A rotor, row by row in Fourier space

(a) A particle on a ring has H = (p − 1/4)² + V on 2π-periodic functions, with p = −i d/dθ and V = −10 cos θ − (1/2) cos 2θ. Enclose its lowest energy E₀.
(b) As in (a), with V = −10 cos θ − 4 cos 2θ.

Bounds are rounded outwards (lower ones down, upper ones up). Gaps and percentages come from the rounded numbers as printed.

(a) On e^(inθ), H has the diagonal dₙ = (n − 1/4)², with −5 at distance 1 and −1/4 at distance 2. For weights wₙ > 0, 2|ab| ≤ ta² + b²/t with t = wₘ/wₙ on each link shows that H ≥ E if (dₙ − E)wₙ ≥ Σ|Hₙₘ|wₘ, summed over m ≠ n, in every row. Start from w = 1 and raise the weights to the least integers that work.

For E = −17/2 the weights are 2, 4, 8, 11, 10, 6, 3 at n = −3, …, 3:
  n = −3: (305/16)·2 = 305/8 ≥ 5(1 + 4) + (1/4)(1 + 8) = 109/4
  n = −2: (217/16)·4 = 217/4 ≥ 5(2 + 8) + (1/4)(1 + 11) = 53
  n = −1: (161/16)·8 = 161/2 ≥ 5(4 + 11) + (1/4)(2 + 10) = 78
  n = 0: (137/16)·11 = 1507/16 ≥ 5(8 + 10) + (1/4)(4 + 6) = 185/2
  n = 1: (145/16)·10 = 725/8 ≥ 5(11 + 6) + (1/4)(8 + 3) = 351/4
  n = 2: (185/16)·6 = 555/8 ≥ 5(10 + 3) + (1/4)(11 + 1) = 68
  n = 3: (257/16)·3 = 771/16 ≥ 5(6 + 1) + (1/4)(10 + 1) = 151/4
Further out w = 1, the left side is at least 361/16 and the right at most 87/4. So E₀ ≥ −17/2 = −8.5.

For E = −41/5 the weights are 2, 5, 15, 32, 45, 40, 23, 9, 3 at n = −4, …, 4:
  n = −4: (2101/80)·2 = 2101/40 ≥ 5(1 + 5) + (1/4)(1 + 15) = 34
  n = −3: (1501/80)·5 = 1501/16 ≥ 5(2 + 15) + (1/4)(1 + 32) = 373/4
  n = −2: (1061/80)·15 = 3183/16 ≥ 5(5 + 32) + (1/4)(2 + 45) = 787/4
  n = −1: (781/80)·32 = 1562/5 ≥ 5(15 + 45) + (1/4)(5 + 40) = 1245/4
  n = 0: (661/80)·45 = 5949/16 ≥ 5(32 + 40) + (1/4)(15 + 23) = 739/2
  n = 1: (701/80)·40 = 701/2 ≥ 5(45 + 23) + (1/4)(32 + 9) = 1401/4
  n = 2: (901/80)·23 = 20723/80 ≥ 5(40 + 9) + (1/4)(45 + 3) = 257
  n = 3: (1261/80)·9 = 11349/80 ≥ 5(23 + 3) + (1/4)(40 + 1) = 561/4
  n = 4: (1781/80)·3 = 5343/80 ≥ 5(9 + 1) + (1/4)(23 + 1) = 56
Further out w = 1, the left side is at least 2461/80 and the right at most 45/2. So E₀ ≥ −41/5 = −8.2.

The amplitudes 2, 5, 11, 16, 14, 8, 3, 1 from n = −3 give E₀ ≤ [169/4 + 2025/16 + 3025/16 + 16 + 441/4 + 196 + 1089/16 + 225/16 − 10(10 + 55 + 176 + 224 + 112 + 24 + 3) − (1/2)(22 + 80 + 154 + 128 + 42 + 8)]/(4 + 25 + 121 + 256 + 196 + 64 + 9 + 1) = −21979/2704 < −8.128.

So −8.200 ≤ E₀ ≤ −8.128, a gap of 3.1% of the zero-point energy (2.35). Numerically (uncertified) E₀ ≈ −8.1452. On the same scale the lower bounds −8.500 and −8.200 miss it by 15% and 2.3%, and the upper by 0.73%.

(b) On e^(inθ), H has the diagonal dₙ = (n − 1/4)², with −5 at distance 1 and −2 at distance 2.

For E = −11 the weights are 2, 4, 8, 14, 17, 16, 11, 6, 3, 2 at n = −4, …, 5:
  n = −4: (465/16)·2 = 465/8 ≥ 5(1 + 4) + 2(1 + 8) = 43
  n = −3: (345/16)·4 = 345/4 ≥ 5(2 + 8) + 2(1 + 14) = 80
  n = −2: (257/16)·8 = 257/2 ≥ 5(4 + 14) + 2(2 + 17) = 128
  n = −1: (201/16)·14 = 1407/8 ≥ 5(8 + 17) + 2(4 + 16) = 165
  n = 0: (177/16)·17 = 3009/16 ≥ 5(14 + 16) + 2(8 + 11) = 188
  n = 1: (185/16)·16 = 185 ≥ 5(17 + 11) + 2(14 + 6) = 180
  n = 2: (225/16)·11 = 2475/16 ≥ 5(16 + 6) + 2(17 + 3) = 150
  n = 3: (297/16)·6 = 891/8 ≥ 5(11 + 3) + 2(16 + 2) = 106
  n = 4: (401/16)·3 = 1203/16 ≥ 5(6 + 2) + 2(11 + 1) = 64
  n = 5: (537/16)·2 = 537/8 ≥ 5(3 + 1) + 2(6 + 1) = 34
Further out w = 1, the left side is at least 617/16 and the right at most 25. So E₀ ≥ −11.

For E = −32/3 the weights are 2, 5, 13, 29, 50, 64, 59, 40, 20, 8, 3 at n = −5, …, 5:
  n = −5: (1835/48)·2 = 1835/24 ≥ 5(1 + 5) + 2(1 + 13) = 58
  n = −4: (1379/48)·5 = 6895/48 ≥ 5(2 + 13) + 2(1 + 29) = 135
  n = −3: (1019/48)·13 = 13247/48 ≥ 5(5 + 29) + 2(2 + 50) = 274
  n = −2: (755/48)·29 = 21895/48 ≥ 5(13 + 50) + 2(5 + 64) = 453
  n = −1: (587/48)·50 = 14675/24 ≥ 5(29 + 64) + 2(13 + 59) = 609
  n = 0: (515/48)·64 = 2060/3 ≥ 5(50 + 59) + 2(29 + 40) = 683
  n = 1: (539/48)·59 = 31801/48 ≥ 5(64 + 40) + 2(50 + 20) = 660
  n = 2: (659/48)·40 = 3295/6 ≥ 5(59 + 20) + 2(64 + 8) = 539
  n = 3: (875/48)·20 = 4375/12 ≥ 5(40 + 8) + 2(59 + 3) = 364
  n = 4: (1187/48)·8 = 1187/6 ≥ 5(20 + 3) + 2(40 + 1) = 197
  n = 5: (1595/48)·3 = 1595/16 ≥ 5(8 + 1) + 2(20 + 1) = 87
Further out w = 1, the left side is at least 2099/48 and the right at most 38. So E₀ ≥ −32/3 > −10.667.

The amplitudes 1, 3, 7, 12, 15, 14, 9, 5, 2, 1 from n = −4 give E₀ ≤ [289/16 + 1521/16 + 3969/16 + 225 + 225/16 + 441/4 + 3969/16 + 3025/16 + 225/4 + 361/16 − 10(3 + 21 + 84 + 180 + 210 + 126 + 45 + 10 + 2) − 4(7 + 36 + 105 + 168 + 135 + 70 + 18 + 5)]/(1 + 9 + 49 + 144 + 225 + 196 + 81 + 25 + 4 + 1) < −10.557.

So −10.667 ≤ E₀ ≤ −10.557, a gap of 3.2% of the zero-point energy (3.42). Numerically (uncertified) E₀ ≈ −10.5786. On the same scale the lower bounds −11.000 and −10.667 miss it by 12% and 2.6%, and the upper by 0.63%.